A renormalized lower bound for the spin-½ Ising chain with a field along z and a three-spin term

Each site n ∈ ℤ has a spin Sₙ of length ½ (ħ = 1), and

H = Σₙ [SˣₙSˣₙ₊₁ − 0.5 Sᶻₙ + 3 (SˣₙSᶻₙ₊₁Sˣₙ₊₂ + SʸₙSᶻₙ₊₁Sʸₙ₊₂)].

Bound the ground-state energy per site, e, by consistent marginals that a matrix-product tensor compresses.

Bounds are rounded outwards (lower ones down, upper ones up). Gaps come from the printed numbers.

Take the matrix-product state with A(↑) = [[−3, 4], [−4, −3]] and A(↓) = [[−4, 0], [0, 4]]. On the entries 11, 12, 22 of a symmetric M, its transfer map M → ΣAMAᵀ is [[25, −24, 16], [12, −23, −12], [16, 24, 25]], with leading eigenvalue 41. Contracting with the fixed point [[0.500, 0], [0, 0.500]] (shown rounded) on both sides gives ⟨SˣₙSˣₙ₊₁⟩ = −0.0666, ⟨Sᶻₙ⟩ = 0.1098 and ⟨SˣₙSᶻₙ₊₁Sˣₙ₊₂ + SʸₙSᶻₙ₊₁Sʸₙ₊₂⟩ = −0.1076, so e ≤ −0.4443. Bond dimension χ = 48 gives e ≤ −0.5652. The best product state found has −0.3372, which puts the correlation energy at about 0.2280. Gaps to −0.5652, in brackets below, are fractions of that.

Minimizing the energy over density matrices of a window whose left and right marginals agree gives e ≥ −0.796 on 3 sites (101%), −0.780 on 4 (94%), −0.632 on 5 (29%), −0.613 on 6 (21%), −0.588 on 7 (10%) and −0.587 on 8 (9.6%), the last in 17 s.

Beyond six sites, keep only ω = (1⊗W⊗1)ρ(1⊗W⊗1)ᵀ, of side 4χ², where W sends the inner spins to the product of their matrices: ↑↑ → [[−7, −24], [24, −7]], ↑↓ → [[12, 16], [16, −12]], ↓↑ → [[12, −16], [−16, −12]], ↓↓ → [[16, 0], [0, 16]], and so on. If R and L multiply in one more spin's matrix on the right and on the left, the next length's ω′ ⪰ 0 has tr_right ω′ = (1⊗R)ω(1⊗R)ᵀ and tr_left ω′ = (L⊗1)ω(L⊗1)ᵀ. The state is also averaged over the rotation by π about z, which the six-site ρ must respect. The true state meets all these conditions whatever the tensor, so each entry below is a lower bound on e. A column ends when it stalls, closes the gap or grows costly.

sites | side of ρ | the tensor above | a χ = 3 tensor with energy −0.524 | a χ = 4 tensor with energy −0.554
8 | 256 | −0.595 (13%), 0.2 s | −0.588 (10%), 0.7 s | −0.587 (9.6%), 4 s
12 | 4096 | −0.594 (13%), 0.3 s | −0.580 (6.5%), 2 s | −0.576 (4.7%), 15 s
16 | 65536 | not run | −0.579 (6.1%), 3 s | −0.5742 (3.9%), 26 s
24 | 2²⁴ | not run | −0.579 (6.1%), 6 s | −0.5737 (3.7%), 56 s

Compression leaves a gap of 0.0085 at best in this table, 2.6 times smaller than the 0.0218 of eight full sites. A random χ = 2 tensor gives −0.609 (19%) on 12 sites. Altogether −0.5737 ≤ e ≤ −0.5652. The lower bound comes from the table's entry for 24 sites and χ = 4, and the upper from the state with χ = 48, by separate certificates that are not printed.

uncertified mean | optimum on 24 sites, χ = 4 | a trial state of large χ
SˣₙSˣₙ₊₁ | −0.0936 | −0.1016
Sᶻₙ | 0.1083 | 0.1196
SˣₙSᶻₙ₊₁Sˣₙ₊₂ + SʸₙSᶻₙ₊₁Sʸₙ₊₂ | −0.1420 | −0.1346